The one-dimensional soft-Coulomb model of [H–Li–He–H]³⁺

Four electrons on a continuous line repel by w(r) = 1/√(r² + 2.25), in atomic units. Fixed nuclei of charges 1, 3, 2 and 1 at x = −5, −2, 2 and 5 attract each with v(x) = −1/√((x + 5)² + 2.25) − 3/√((x + 2)² + 2.25) − 2/√((x − 2)² + 2.25) − 1/√((x − 5)² + 2.25). E is the lowest singlet, and E′ the lowest triplet. Nuclear repulsion is not included.

Bounds, including those on v, orbital energies and Onsager's cost, are rounded outwards (lower ones down, upper ones up). Gaps and the percentage recovered come from the printed numbers.

Cutting the line at ±13 with Neumann conditions can only lower E, and v ≥ −0.582 outside. With one, two, three or four electrons out there, their repulsion dropped and the rest bounded as below, the energy is at least −6.333 − 0.582 = −6.915, −4.666 − 2 × 0.582 = −5.830, −2.578 − 3 × 0.582 = −4.324 or −4 × 0.582 = −2.328. So a lower bound for |x| < 13 holds on the whole line, up to −6.915.

At the nuclei, v(−5) = −2/3 − 3/√11.25 − 2/√51.25 − 1/√102.25 = −1.939, v(−2) = −1/√11.25 − 2 − 2/√18.25 − 1/√51.25 = −2.906, v(2) = −1/√51.25 − 3/√18.25 − 4/3 − 1/√11.25 = −2.473 and v(5) = −1/√102.25 − 3/√51.25 − 2/√11.25 − 2/3 = −1.781. Inside the cuts, orbitals 1 to 5 have energies of at least −2.578, −2.252, −1.987, −1.732, −1.513. Dropping w gives E ≥ −2 × 2.578 − 2 × 2.252 = −9.660.

Onsager: w is positive definite, so the four electrons with countercharges 0.5, 1.7, 1.3 and 0.3 at −5, −2, 2 and 5 have energy ≥ 0, self-terms included. In place of their repulsion, v becomes −0.5/√((x + 5)² + 2.25) − 1.3/√((x + 2)² + 2.25) − 0.7/√((x − 2)² + 2.25) − 0.7/√((x − 5)² + 2.25), at a cost of ½(4 + 0.5² + 1.7² + 1.3² + 0.3²)w(0) + 1.24w(3) + 2.21w(4) + 1.16w(7) + 0.15w(10) ≤ 4.038. The new levels inside the cuts give E ≥ −2 × 1.087 − 2 × 0.915 − 4.038 = −8.042, recovering 78% of w's effect (about 2.08).

A preliminary trial state gives E ≤ −7.58. Bazley's inequality w ≥ P[P(w + c)⁻¹P]⁻¹P − c holds for any projection P and shift c > 0. If P keeps the orbital products with energy under the cutoff −7.58 + 6c, all others stay at or above −7.58, and a finite matrix gives the bound. Projected singly, the pairs in the orbitals (1,1,2,2), even or odd under exchange, would trade means for harmonic means:
pair | number | ⟨w⟩ | 1/⟨1/(w + 0.02)⟩ − 0.02
(1,1) even | 1 | 0.524 | 0.487
(1,2) odd | 3 | 0.341 − 0.042 ≈ 0.299 | 0.269
(1,2) even | 1 | 0.341 + 0.042 ≈ 0.383 | 0.321
(2,2) even | 1 | 0.443 | 0.363
First order is about −9.660 + 0.524 + 3 × 0.299 + 0.383 + 0.443 ≈ −7.413. The cutoff −7.46 keeps 98 singlets and gives −7.585. The best trial state's main configurations in the first eight orbitals have these uncertified weights.
orbitals | energy | in that matrix's lowest state | in the best trial state
(1,1,2,2) | −2 × 2.578 − 2 × 2.252 = −9.660 | 0.6989 | 0.6967
(1,1,2,4) | −2 × 2.578 − 2.252 − 1.732 = −9.140 | 0.1256 | 0.1262
(1,1,2,3) | −2 × 2.578 − 2.252 − 1.987 = −9.395 | 0.0738 | 0.0734
(1,2,2,3) | −2.578 − 2 × 2.252 − 1.987 = −9.069 | 0.0693 | 0.0693
(1,1,2,5) | −2 × 2.578 − 2.252 − 1.513 = −8.921 | 0.0077 | 0.0077
(1,2,3,3) | −2.578 − 2.252 − 2 × 1.987 = −8.804 | 0.0046 | 0.0048
(1,2,3,4) | −2.578 − 2.252 − 1.987 − 1.732 = −8.549 | 0.0037 | 0.0038
all others | – | 0.0164 | 0.0181

Rayleigh–Ritz with walls at ±13 gives upper bounds, and gaps are relative to w's effect, 2.08.
c | cutoff | Neumann states | lower | upper | gap | time
0.02 | −7.46 | 98 | −7.5850 | −7.5805 | 0.22% | 70 ms
0.15 | −6.68 | 287 | −7.5824 | −7.5810 | 0.067% | 0.13 s
0.3 | −5.78 | 800 | −7.58156 | −7.58116 | 0.019% | 0.50 s
So −7.58156 ≤ E ≤ −7.58116. The trial state has ⟨Σw⟩ ≈ 1.91 and largest natural occupations 1.987, 1.962, 0.035, 0.012, with 0.31, 1.81, 1.56 and 0.32 electrons nearest to x = −5, −2, 2 and 5.

The same method encloses the other state.
state | bound without w (inside the cuts) | main orbitals and weight | lower | upper | minus E
lowest triplet | −9.395 | (1,1,2,3), 67% | −7.40903 | −7.40856 | [0.17213, 0.17300]

Moving the four nuclei gives:
spacings | nuclear repulsion | that plus E | E′ − E
2, 3, 2 | 5w(2) + 6w(3) + 5w(5) + w(7) = 4.8864 | [−3.64854, −3.64806] | [0.24023, 0.24201]
2.5, 3.5, 2.5 | 5w(2.5) + 6w(3.5) + 5w(6) + w(8.5) = 4.2150 | [−3.80539, −3.80497] | [0.19845, 0.20007]
3, 4, 3 | 5w(3) + 6w(4) + 5w(7) + w(10) = 3.6925297 | [−3.88904, −3.88863] | [0.17213, 0.17300]
3.5, 4.5, 3.5 | 5w(3.5) + 6w(4.5) + 5w(8) + w(11.5) = 3.2785 | [−3.93474, −3.93387] | [0.15516, 0.15754]
4.5, 5.5, 4.5 | 5w(4.5) + 6w(5.5) + 5w(10) + w(14.5) = 2.6696 | [−3.9810, −3.9794] | [0.1399, 0.1440]
The total falls at each step outwards.